Low levels of an attractive power law, bounded by tangent power laws

In the continuum in three dimensions, H = −∇² + V(r) (ħ = 1, mass ½), with V(r) = −1/r^(4/3). A level (n,ℓ) has n radial nodes and angular momentum ℓ. Bound (0,0), (0,1), (0,2), (1,1), (0,3), (2,0), (0,4), (2,1) and (3,0), with errors relative to each level's binding energy.

Bounds are rounded outwards (lower ones down, upper ones up). Errors and gaps come from the printed numbers.

Here V′ = 4/(3r^(7/3)) is positive, and V″ = −28/(9r^(10/3)). If V is a convex function of h(r), each tangent c + a h lies below V and bounds every level from below, by min–max. Concavity gives upper bounds. Any contact radius t is valid. The tables round the best t, and give the tangent's a and c, the level in the potential a h, and the bound that results. Errors are measured from the middle of the node count's intervals, in the last table.

For h = −1/r, rV″ + 2V′ = −4/(9r^(7/3)) is negative, so V is concave in h. Then a = 4/(3t^(1/3)) and c = 1/(3t^(4/3)). The Coulomb levels give E ≤ c − 0.25a²/N², with N = n + ℓ + 1. This is best where t³V′ = 4t^(2/3)/3 equals 2N².
level | N | t | a | c | level of a h | upper | error
(0,0) | 1 | 1.84 | 1.0881 | 0.1478 | −0.2960 | −0.148 | 34%
(0,1) | 2 | 14.7 | 0.5443 | 0.00926 | −0.01852 | −0.0092 | 18%
(0,2) | 3 | 50 | 0.36192 | 0.001810 | −0.003639 | −0.00182 | 12%
(1,1) | 3 | 50 | 0.36192 | 0.001810 | −0.003639 | −0.00182 | 36%
(0,3) | 4 | 118 | 0.27184 | 0.0005759 | −0.0011546 | −0.000578 | 9.2%
(2,0) | 3 | 50 | 0.36192 | 0.001810 | −0.003639 | −0.00182 | 59%
(0,4) | 5 | 230 | 0.21762 | 0.0002365 | −0.0004736 | −0.000237 | 7.3%
(2,1) | 4 | 118 | 0.27184 | 0.000576 | −0.001155 | −0.00057 | 46%
(3,0) | 4 | 118 | 0.27184 | 0.000576 | −0.001155 | −0.00057 | 62%

For h = −1/r^(3/2), rV″ + 5V′/2 = 2/(9r^(7/3)) is positive, so V is convex in h. Then a = 8t^(1/6)/9 and c = −1/(9t^(4/3)). By scaling, E ≥ c + ε a⁴, where ε is a node-count bound for −∇² − 1/r^(3/2).
level | ε | t | a | c | level of a h | lower | error
(0,0) | −0.29863 | 1.09 | 0.90175 | −0.0991 | −0.1975 | −0.297 | 32%
(0,1) | −0.0026538 | 11.6 | 1.3374 | −0.00423 | −0.00849 | −0.0128 | 14%
(0,2) | −0.00019705 | 43 | 1.6638 | −0.000738 | −0.001510 | −0.00225 | 8.3%
(1,1) | −0.00043492 | 29 | 1.558 | −0.001247 | −0.002563 | −0.00381 | 34%
(0,3) | −0.000032362 | 105 | 1.9307 | −0.0002243 | −0.0004497 | −0.000674 | 5.9%
(2,0) | −0.0014003 | 15.9 | 1.40955 | −0.002779 | −0.005528 | −0.00831 | 88%
(0,4) | −0.0000080925 | 210 | 2.167 | −0.0000890 | −0.0001785 | −0.000268 | 4.9%
(2,1) | −0.00011355 | 56 | 1.739 | −0.000519 | −0.001038 | −0.00156 | 49%
(3,0) | −0.00030303 | 34 | 1.5999 | −0.001009 | −0.001985 | −0.00300 | 99.7%

A validated node count gives the true levels. They are shown with the gap between the best bounds above and the uncertified mean radius:
level | E between | envelope gap | ⟨r⟩
(0,0) | −0.2256 and −0.2255 | 66% | 2.42
(0,1) | −0.01127 and −0.01126 | 32% | 17.5
(0,2) | −0.002079 and −0.002078 | 21% | 56.2
(1,1) | −0.002854 and −0.002853 | 70% | 55.9
(0,3) | −0.0006363 and −0.0006362 | 15% | 130
(2,0) | −0.004428 and −0.004427 | 147% | 44.6
(0,4) | −0.0002556 and −0.0002555 | 12% | 249
(2,1) | −0.001047 and −0.001046 | 95% | 124
(3,0) | −0.001503 and −0.001502 | 162% | 100

Of the eight steps between these levels in order of energy, the envelopes prove (0,0) < (0,1), (0,1) < (2,0) and (0,3) < (0,4). Concavity in −1/r itself (Baumgartner–Grosse–Martin) puts (1,1) below (0,2), (2,0) below (1,1) and (3,0) below (2,1), in fact by 0.00078, 0.0016 and 0.00046.